An atom without the Pauli principle: 36 bosons around a charge 54

In atomic units and in the continuum, 36 bosons of unit mass around a fixed charge 54 have H = Σ (pᵢ²/2 − 54/rᵢ) + Σ 1/rᵢⱼ, with 630 pairs. Bound the lowest energy E.

Final and intermediate bounds are rounded outwards (lower ones down, upper ones up), with their coefficients rounded in the safe direction. Gaps and percentages come from the printed numbers.

1. No repulsion. All 36 can be in 1s, so E ≥ −36·54²/2 ≥ −52490.

2. Pair projections. Let Pᵢ project particle i on e^(−54r), outside which its energy is at least −729/2. Two particles in e^(−54r) have ⟨r₁₂⟩ = 35/864, so by Cauchy–Schwarz 1/rᵢⱼ ≥ (864/35)PᵢPⱼ. With n = Σ Pᵢ,
H ≥ −13122 − 2187n/2 + (432/35)n(n − 1).
Raising n lowers this while n < 2835/64, so the worst n is 36: E ≥ −13122 − 39366 + 15552 ≥ −36940.

3. Hulthén screening. With v = δ/(e^(δr) − 1), 36 bosons in the potential −54v have at least S = −18(54 − δ/2)² = −52488 + 972δ − 9δ²/2. A cloud with potential Q(1/r − v) turns p²/2 − 54/r into Q/54 of the screened operator plus 1 − Q/54 of the bare one, and each is filled separately. The kernel w = 1/r − v has a positive Fourier transform (Mathieu's inequality), and w(0) = δ/2. So the w-energy of 36 unit charges and a central −Q, self-energies included, isn't negative: Σ 1/rᵢⱼ ≥ QΣ w(rᵢ) − (36 + Q²)δ/4. Here and below, the rows show the best Q from a scan of integers, and a few others.
Q = 18: E ≥ (1/3)S − (2/3)·52490 − (36/4 + 324/4)δ ≥ −52490 + 234δ − 1.5δ², at least −43370 for δ = 78.
Q = 24: E ≥ (4/9)S − (5/9)·52490 − (36/4 + 576/4)δ ≥ −52490 + 279δ − 2δ², at least −42760 for δ = 70.
Q = 36: E ≥ (2/3)S − (1/3)·52490 − (36/4 + 1296/4)δ ≥ −52490 + 315δ − 3δ², at least −44230 for δ = 52.

4. Onsager's inequality with a fitted potential. The kernel (1 − e^(−μr))/r < 1/r is positive definite, and completing its square about a potential u(r)/r with u(0) = 0 gives Σ 1/rᵢⱼ ≥ Σ u(rᵢ)/rᵢ − ½∫(u′² + u″²/μ²)dr − 18μ. Choose a positive orbital φ with the cusp 54, and read off the Φ = u/r that makes it the ground state of p²/2 − 54/r + Φ. The rows are at and near φ's optimized power.
For φ = y^0.5·e^(−37.5r) with y = 1/(1 + 33r), the level is −703.125 and Φ = 1163.25y + 408.375y². Then u′ = 754.875y² + 816.75y³, u″ = −33(1509.75y³ + 2450.25y⁴) and dr = −dy/(33y²), so
∫u′² = (754.875²/3 + 754.875·408.375 + 0.8·408.375²)/33 ≤ 19150, ∫u″² = 33·(0.8·754.875² + 4·754.875·408.375 + 36·408.375²/7) ≤ 84040000,
and μ = 170 gives E ≥ −36·703.125 − 19150/2 − 84040000/(2·170²) − 3060 ≥ −39410.
For φ = y·e^(−33r) with y = 1/(1 + 21r), the level is −544.5 and Φ = 1134y + 441y². Then u′ = 693y² + 882y³, u″ = −21(1386y³ + 2646y⁴) and dr = −dy/(21y²), so
∫u′² = (693²/3 + 693·441 + 0.8·441²)/21 ≤ 29590, ∫u″² = 21·(0.8·693² + 4·693·441 + 36·441²/7) ≤ 54750000,
and μ = 140 gives E ≥ −36·544.5 − 29590/2 − 54750000/(2·140²) − 2520 ≥ −38320.
For φ = y²·e^(−26r) with y = 1/(1 + 14r), the level is −338 and Φ = 1120y + 588y². Then u′ = 532y² + 1176y³, u″ = −14(1064y³ + 3528y⁴) and dr = −dy/(14y²), so
∫u′² = (532²/3 + 532·588 + 0.8·588²)/14 ≤ 48840, ∫u″² = 14·(0.8·532² + 4·532·588 + 36·588²/7) ≤ 45590000,
and μ = 140 gives E ≥ −36·338 − 48840/2 − 45590000/(2·140²) − 2520 ≥ −40280.

5. A trial state. All 36 in e^(−ζr), where ⟨1/r₁₂⟩ = 5ζ/8, have ⟨H⟩ = 18ζ² − 1944ζ + 1575ζ/4. At ζ = 689/16, E ≤ −36·(689/16)²/2 ≤ −33370.

Result: −36940 ≤ E ≤ −33370. Relative to the trial energy's rise above step 1, 19120, the gaps are 18.7% (pair projections), 49.1% (Onsager, Hulthén cloud) and 25.9% (Onsager, fitted orbital). The best product state has −33690 (uncertified), 3250 above the lower bound and 320 below the upper. For the power 1, the terms in μ come to about 3920, or 79.2% of that bound's gap of 4950.

Second case. 36 bosons of unit mass around a fixed charge 72 have H = Σ (pᵢ²/2 − 72/rᵢ) + Σ 1/rᵢⱼ, with 630 pairs.

1. No repulsion. All 36 can be in 1s, so E ≥ −36·72²/2 ≥ −93320.

2. Pair projections. Let Pᵢ project particle i on e^(−72r), outside which its energy is at least −648. Two particles in e^(−72r) have ⟨r₁₂⟩ = 35/1152, so by Cauchy–Schwarz 1/rᵢⱼ ≥ (1152/35)PᵢPⱼ. With n = Σ Pᵢ,
H ≥ −23328 − 1944n + (576/35)n(n − 1).
Raising n lowers this while n < 945/16, so the worst n is 36: E ≥ −23328 − 69984 + 20736 ≥ −72580.

3. Hulthén screening. With v = δ/(e^(δr) − 1), 36 bosons in the potential −72v have at least S = −18(72 − δ/2)² = −93312 + 1296δ − 9δ²/2.
Q = 18: E ≥ (1/4)S − (3/4)·93320 − (36/4 + 324/4)δ ≥ −93320 + 234δ − 1.125δ², at least −81170 for δ = 100.
Q = 24: E ≥ (1/3)S − (2/3)·93320 − (36/4 + 576/4)δ ≥ −93320 + 279δ − 1.5δ², at least −80350 for δ = 93.
Q = 36: E ≥ (1/2)S − (1/2)·93320 − (36/4 + 1296/4)δ ≥ −93320 + 315δ − 2.25δ², at least −82300 for δ = 70.

4. Onsager's inequality with a fitted potential. The kernel (1 − e^(−μr))/r < 1/r is positive definite, and completing its square about a potential u(r)/r with u(0) = 0 gives Σ 1/rᵢⱼ ≥ Σ u(rᵢ)/rᵢ − ½∫(u′² + u″²/μ²)dr − 18μ.
For φ = y^0.3·e^(−57r) with y = 1/(1 + 50r), the level is −1624.5 and Φ = 1605y + 487.5y². Then u′ = 1117.5y² + 975y³, u″ = −50(2235y³ + 2925y⁴) and dr = −dy/(50y²), so
∫u′² = (1117.5²/3 + 1117.5·487.5 + 0.8·487.5²)/50 ≤ 23030, ∫u″² = 50·(0.8·1117.5² + 4·1117.5·487.5 + 36·487.5²/7) ≤ 220100000,
and μ = 230 gives E ≥ −36·1624.5 − 23030/2 − 220100000/(2·230²) − 4140 ≥ −76220.
For φ = y^0.6·e^(−52.2r) with y = 1/(1 + 33r), the level is −1362.42 and Φ = 1686.96y + 522.72y². Then u′ = 1164.24y² + 1045.44y³, u″ = −33(2328.48y³ + 3136.32y⁴) and dr = −dy/(33y²), so
∫u′² = (1164.24²/3 + 1164.24·522.72 + 0.8·522.72²)/33 ≤ 38760, ∫u″² = 33·(0.8·1164.24² + 4·1164.24·522.72 + 36·522.72²/7) ≤ 162500000,
and μ = 200 gives E ≥ −36·1362.42 − 38760/2 − 162500000/(2·200²) − 3600 ≥ −74060.
For φ = y·e^(−49r) with y = 1/(1 + 23r), the level is −1200.5 and Φ = 1656y + 529y². Then u′ = 1127y² + 1058y³, u″ = −23(2254y³ + 3174y⁴) and dr = −dy/(23y²), so
∫u′² = (1127²/3 + 1127·529 + 0.8·529²)/23 ≤ 54070, ∫u″² = 23·(0.8·1127² + 4·1127·529 + 36·529²/7) ≤ 111400000,
and μ = 200 gives E ≥ −36·1200.5 − 54070/2 − 111400000/(2·200²) − 3600 ≥ −75250.

5. A trial state. All 36 in e^(−ζr), where ⟨1/r₁₂⟩ = 5ζ/8, have ⟨H⟩ = 18ζ² − 2592ζ + 1575ζ/4. At ζ = 977/16, E ≤ −36·(977/16)²/2 ≤ −67110.

Result: −72580 ≤ E ≤ −67110. Relative to the trial energy's rise above step 1, 26210, the gaps are 20.9% (pair projections), 50.5% (Onsager, Hulthén cloud) and 26.5% (Onsager, fitted orbital). The best product state has −67420 (uncertified). For the power 0.6, the terms in μ come to about 5630, or 81.0% of that bound's gap of 6950.

Third case. 36 bosons of unit mass around a fixed charge 110 have H = Σ (pᵢ²/2 − 110/rᵢ) + Σ 1/rᵢⱼ, with 630 pairs.

1. No repulsion. All 36 can be in 1s, so E ≥ −36·110²/2 = −217800.

2. Pair projections. Let Pᵢ project particle i on e^(−110r), outside which its energy is at least −3025/2. Two particles in e^(−110r) have ⟨r₁₂⟩ = 7/352, so by Cauchy–Schwarz 1/rᵢⱼ ≥ (352/7)PᵢPⱼ. With n = Σ Pᵢ,
H ≥ −54450 − 9075n/2 + (176/7)n(n − 1).
Raising n lowers this while n < 5775/64, so the worst n is 36: E ≥ −54450 − 163350 + 31680 = −186120.

3. Onsager's inequality with a fitted potential. The kernel (1 − e^(−μr))/r < 1/r is positive definite, and completing its square about a potential u(r)/r with u(0) = 0 gives Σ 1/rᵢⱼ ≥ Σ u(rᵢ)/rᵢ − ½∫(u′² + u″²/μ²)dr − 18μ.
For φ = y^0.2·e^(−94r) with y = 1/(1 + 80r), the level is −4418 and Φ = 2784y + 768y². Then u′ = 2016y² + 1536y³, u″ = −80(4032y³ + 4608y⁴) and dr = −dy/(80y²), so
∫u′² = (2016²/3 + 2016·768 + 0.8·768²)/80 ≤ 42190, ∫u″² = 80·(0.8·2016² + 4·2016·768 + 36·768²/7) ≤ 998300000,
and μ = 400 gives E ≥ −36·4418 − 42190/2 − 998300000/(2·400²) − 7200 ≥ −190470.
For φ = y^0.37·e^(−90.39r) with y = 1/(1 + 53r), the level is −4085.17605 and Φ = 2811.8779y + 711.94105y². Then u′ = 2099.93685y² + 1423.8821y³, u″ = −53(4199.8737y³ + 4271.6463y⁴) and dr = −dy/(53y²), so
∫u′² = (2099.93685²/3 + 2099.93685·711.94105 + 0.8·711.94105²)/53 ≤ 63600, ∫u″² = 53·(0.8·2099.93685² + 4·2099.93685·711.94105 + 36·711.94105²/7) ≤ 642100000,
and μ = 300 gives E ≥ −36·4085.17605 − 63600/2 − 642100000/(2·300²) − 5400 ≥ −187840.
For φ = y^0.7·e^(−89r) with y = 1/(1 + 30r), the level is −3960.5 and Φ = 2499y + 535.5y². Then u′ = 1963.5y² + 1071y³, u″ = −30(3927y³ + 3213y⁴) and dr = −dy/(30y²), so
∫u′² = (1963.5²/3 + 1963.5·535.5 + 0.8·535.5²)/30 ≤ 85540, ∫u″² = 30·(0.8·1963.5² + 4·1963.5·535.5 + 36·535.5²/7) ≤ 263000000,
and μ = 240 gives E ≥ −36·3960.5 − 85540/2 − 263000000/(2·240²) − 4320 ≥ −191960.

4. A trial state. All 36 in e^(−ζr), where ⟨1/r₁₂⟩ = 5ζ/8, have ⟨H⟩ = 18ζ² − 3960ζ + 1575ζ/4. At ζ = 1585/16, E ≤ −36·(1585/16)²/2 ≤ −176640.

Result: −186120 ≤ E ≤ −176640. Relative to the trial energy's rise above step 1, 41160, the gaps are 23.0% (pair projections) and 27.2% (Onsager, fitted orbital). The best product state has −176950 (uncertified). For the power 0.37, the terms in μ come to about 8970, or 80.1% of that bound's gap of 11200.